Proving Temple's hypothesis for ¹Σ⁺, ³Σ⁺ and ³Π in LiHeH₂⁵⁺ (line with spacings R, 3R/2 and R, R = 1.25 bohr)

Two electrons move in the continuum around fixed nuclei: He, H(1), Li and H(2) lie on a line in that order, with spacings R, 3R/2 and R, where R = 1.25. In atomic units Ĥ = h₁ + h₂ + 1/r₁₂, with h = −∇²/2 − 2/r_He − 1/r_H(1) − 3/r_Li − 1/r_H(2). Energies omit the nuclear repulsion, 2/1.25 + 3/1.25 + 3/1.875 + 1/3.125 + 6/3.125 + 2/4.375 ≈ 8.297. The point group is C∞v, of whose rotations about the z axis only multiples of 45° are used to sort the states. In each of the sectors ¹Σ⁺ (totally symmetric), ³Σ⁺ and ³Π (transforming like x), the levels are E₀ ≤ E₁ ≤ …, with each multiplet counted once. How much repulsion must a bound on E₁ keep for Temple's inequality to bound E₀?

Bounds are rounded outwards (lower ones and ρ down, upper ones up). Gaps and widths come from the printed numbers, and the gaps are rounded up.

For a normalized ψ of K symmetrized correlated Gaussians, λ = ⟨Ĥ⟩ is an upper bound and r = (Ĥ − λ)ψ is the residual. If λ < ρ ≤ E₁, then (Ĥ − E₀)(Ĥ − ρ) ≥ 0, which gives Temple's E₀ ≥ λ − ‖r‖²/(ρ − λ). Even with half its kinetic energy, h is certified to stay above −13. So with T the electrons' kinetic energy and any s > 0, Ĥ + c ≥ (T + s)/2 for c = 26 + s/2. Dividing the product by Ĥ + c discounts the residual's short wavelengths, and gives the weighted bound E₀ ≥ λ − μ(ρ + c)/(ρ − λ) for a certified μ ≥ 2⟨r|(T + s)⁻¹|r⟩. Both norms are rounded up far enough to cover the rounding of λ.

The states of h below −1.48 are counted by the eigenvalues above 1 of its Birman–Schwinger kernel. Expanding that in 1540 Sturmians, with a bound on the rest, shows that eigenvalue number 19 is at most 0.975, so there are only 18: 8×σ + 4×π + δ. Gaussian orbitals |i⟩ approximate those, and 4×σ + 2×π more, marked °, allow for correlation. Bounds on their residuals prove h ≥ Σ eᵢ|i⟩⟨i| − 1.48(1 − P), where P projects on all 26. These are the main ones used below, with their radius about the centre of charge, their mean inverse distance from each kind of centre (which shows where they sit) and their e:

orbital | √⟨r²⟩ | ⟨1/r_He⟩ | ⟨1/r_H(1)⟩ | ⟨1/r_Li⟩ | ⟨1/r_H(2)⟩ | e
1σ | 1.15 | 0.32 | 0.53 | 3.00 | 0.81 | −6.480
2σ | 1.95 | 1.70 | 1.09 | 0.40 | 0.26 | −4.161
3σ | 1.73 | 0.77 | 0.84 | 0.75 | 0.70 | −3.334
4σ | 2.17 | 0.46 | 0.56 | 0.91 | 1.07 | −2.989
1π | 1.7 | 0.34 | 0.52 | 0.84 | 0.57 | −2.806
5σ | 2.1 | 0.53 | 0.77 | 0.63 | 0.46 | −2.241
2π | 2.2 | 0.58 | 0.62 | 0.47 | 0.37 | −2.230
6σ | 2.7 | 0.57 | 0.51 | 0.46 | 0.31 | −1.862
7σ | 3.1 | 0.50 | 0.47 | 0.44 | 0.44 | −1.716
3π | 2.9 | 0.41 | 0.43 | 0.46 | 0.45 | −1.687
4π | 3.1 | 0.33 | 0.36 | 0.44 | 0.34 | −1.555
5π° | 2.3 | 0.60 | 0.72 | 0.62 | 0.40 | −1.166
6π° | 2.4 | 0.36 | 0.50 | 1.19 | 0.54 | −0.535

Without repulsion a configuration has its bare energy, the sum of its e. A state with an electron outside P is only known to lie above −6.480 − 1.48 = −7.960, a ceiling on every bound from these orbitals. Bazley's projection restores part of the repulsion: by Cauchy–Schwarz, 1/r₁₂ is at least the operator that is (Q r₁₂ Q)⁻¹ on a set Q of configurations and 0 elsewhere, so that replacement lowers every level. A bound is set either by an eigenvalue of the matrix inside Q or by something left outside. Q starts from the lowest two configurations. Each later step adds the lowest one outside if that holds the bound down, and otherwise the one that gains most at that step. The first few give a certificate: with their bare energies D on a diagonal and a rounded matrix M ≥ Q r₁₂ Q, completing squares in D + M⁻¹ − x leaves as many negative ones as there are eigenvalues below x. That is done with the exact M⁻¹ and shown rounded, without terms under 0.0005, and rounding M and x can leave it a little below the table's row for the same configurations. The conclusions use each table's last row, and not these short certificates. Each table also shows how far below λ the two bounds on E₀ fall with that ρ, rounded up.

¹Σ⁺ has 12·13/2 (σ⊗σ) + 6·7/2 (π⊗π) + 1·2/2 (δ⊗δ) = 100 configurations. With K = 256 (55 s), λ = −11.2378706, ‖r‖² = 0.331, s = 5, c = 28.5 and μ = 1.71×10⁻⁶.

added to Q | its bare energy | ρ set by | ρ | ρ − λ | Temple gap | weighted gap
nothing |  | 1σ 2σ | −10.641 | 0.5968706 | 0.555 | 0.0000512
(1σ)² | −6.480 − 6.480 = −12.960 | 1σ 2σ | −10.641 | 0.5968706 | 0.555 | 0.0000512
1σ 2σ | −6.480 − 4.161 = −10.641 | Q's matrix | −10.284 | 0.9538706 | 0.348 | 0.0000327
1σ 3σ | −6.480 − 3.334 = −9.814 | Q's matrix | −10.275 | 0.9628706 | 0.344 | 0.0000324
1σ 4σ | −6.480 − 2.989 = −9.469 | Q's matrix | −10.272 | 0.9658706 | 0.343 | 0.0000323
2σ 3σ | −4.161 − 3.334 = −7.495 | Q's matrix | −10.270 | 0.9678706 | 0.342 | 0.0000323
1σ 6σ | −6.480 − 1.862 = −8.342 | Q's matrix | −10.269 | 0.9688706 | 0.342 | 0.0000322
all 100 |  | Q's matrix | −10.264 | 0.9738706 | 0.340 | 0.0000321

Dropping the repulsion already gives ρ > λ. For the first three, with x = −10.275:

rows of M | rows of M⁻¹, to four decimals | diagonal of D + M⁻¹ − x
0.731  −0.057  −0.034 | 1.3724  0.0347  0.0362 | −1.3126
−0.057  2.810  −0.531 | 0.0347  0.3778  0.1124 | 0.0118
−0.034  −0.531  1.796 | 0.0362  0.1124  0.5907 | 1.0517

The quadratic form is about −1.313(v₁ − 0.026v₂ − 0.028v₃)² + 1.053(v₃ + 0.108v₂)² + 0.0005v₂². Outside Q nothing is below 1σ 4σ at −9.469, so E₁ ≥ −10.275.

³Σ⁺ has 12·11/2 (σ⊗σ) + 6·5/2 (π⊗π) = 81 configurations. With K = 256 (51 s), λ = −10.2606195, ‖r‖² = 0.341, s = 5, c = 28.5 and μ = 4.79×10⁻⁶.

added to Q | its bare energy | ρ set by | ρ | ρ − λ | Temple gap | weighted gap
nothing |  | 1σ 3σ | −9.814 | 0.4466195 | 0.764 | 0.0002005
1σ 2σ | −6.480 − 4.161 = −10.641 | 1σ 3σ | −9.814 | 0.4466195 | 0.764 | 0.0002005
1σ 3σ | −6.480 − 3.334 = −9.814 | 1σ 4σ | −9.469 | 0.7916195 | 0.431 | 0.0001152
1σ 4σ | −6.480 − 2.989 = −9.469 | Q's matrix | −9.257 | 1.0036195 | 0.340 | 0.0000919
1σ 7σ | −6.480 − 1.716 = −8.196 | Q's matrix | −9.249 | 1.0116195 | 0.338 | 0.0000912
1σ 6σ | −6.480 − 1.862 = −8.342 | Q's matrix | −9.239 | 1.0216195 | 0.334 | 0.0000904
1σ 5σ | −6.480 − 2.241 = −8.721 | Q's matrix | −9.233 | 1.0276195 | 0.332 | 0.0000899
all 81 |  | Q's matrix | −9.205 | 1.0556195 | 0.324 | 0.0000876

Dropping the repulsion already gives ρ > λ. For the first three, with x = −9.258:

rows of M | rows of M⁻¹, to four decimals | diagonal of D + M⁻¹ − x
2.818  −0.504  0.246 | 0.3747  0.0938  −0.0353 | −1.0083
−0.504  1.895  −0.313 | 0.0938  0.5670  0.0867 | 0.0110
0.246  −0.313  1.780 | −0.0353  0.0867  0.5819 | 0.3709

The quadratic form is about −1.008(v₁ − 0.093v₂ + 0.035v₃)² + 0.372(v₃ + 0.224v₂)² + 0.0010v₂². Outside Q nothing is below 1σ 5σ at −8.721, so E₁ ≥ −9.258, against the table's −9.257.

³Π has 12·6 (σ⊗π) + 6·1 (π⊗δ) = 78 configurations. With K = 256 (84 s), λ = −8.60989, ‖r‖² = 0.587, s = 10, c = 31 and μ = 3.28×10⁻⁵. This ψ also reaches ³Φ, which Bazley's bound puts above −7.960.

added to Q | its bare energy | ρ set by | ρ | ρ − λ | Temple gap | weighted gap
nothing |  | 1σ 2π | −8.710 | −0.10011 | no bound | no bound
1σ 1π | −6.480 − 2.806 = −9.286 | Q's matrix | −8.666 | −0.05611 | no bound | no bound
1σ 2π | −6.480 − 2.230 = −8.710 | Q's matrix | −8.302 | 0.30789 | 1.91 | 0.00242
1σ 5π° | −6.480 − 1.166 = −7.646 | Q's matrix | −8.292 | 0.31789 | 1.85 | 0.00235
1σ 4π | −6.480 − 1.555 = −8.035 | Q's matrix | −8.287 | 0.32289 | 1.82 | 0.00231
1σ 6π° | −6.480 − 0.535 = −7.015 | Q's matrix | −8.283 | 0.32689 | 1.80 | 0.00228
1σ 3π | −6.480 − 1.687 = −8.167 | Q's matrix | −8.281 | 0.32889 | 1.79 | 0.00227
all 78 |  | Q's matrix | −8.272 | 0.33789 | 1.74 | 0.00221

In this order it takes two configurations to lift ρ above λ. For the first three, with x = −8.292:

rows of M | rows of M⁻¹, to four decimals | diagonal of D + M⁻¹ − x
1.613  −0.338  −0.068 | 0.6398  0.0879  0.0337 | −0.3542
−0.338  2.642  −0.475 | 0.0879  0.4038  0.0782 | −0.0142
−0.068  −0.475  2.530 | 0.0337  0.0782  0.4108 | 1.0568

The quadratic form is about 1.057(v₃ + 0.032v₁ + 0.074v₂)² − 0.355(v₁ − 0.240v₂)² + 0.0006v₂². Outside Q nothing is below 1σ 3π at −8.167, so E₁ ≥ −8.292.

Below, E₀ is enclosed by λ and the smallest gap. Separate Ritz calculations bound E₁ from above. The width of E₀'s enclosure is given relative to the ionization energy (the ion's ground energy, from a separate trial function, less this level's upper bound: −6.477 + 11.237 = 4.760 for ¹Σ⁺, −6.477 + 10.260 = 3.783 for ³Σ⁺, −6.477 + 8.609 = 2.132 for ³Π).

sector | leading configurations of E₀ → E₁ (uncertified) | E₀ | width | E₁ | E₁ − E₀
¹Σ⁺ | (1σ)² (96%) → 1σ 2σ (98%) | [−11.2379027, −11.2378706] | 0.00067% | [−10.264, −10.253] | [0.973, 0.985]
³Σ⁺ | 1σ 2σ (98%) → 1σ 3σ (91%) | [−10.2607071, −10.2606195] | 0.0023% | [−9.205, −9.188] | [1.055, 1.073]
³Π | 1σ 1π (88%) → 1σ 2π (86%) | [−8.61210, −8.60989] | 0.10% | [−8.272, −8.247] | [0.337, 0.366]

The second Ritz value of ψ's Gaussians, −9.185 in ³Σ⁺, is above E₁ and would be a false ρ. The lowest triplet is ³Σ⁺, as the same methods give ³Π ≥ −8.61210 and at least −7.960 in every other sector.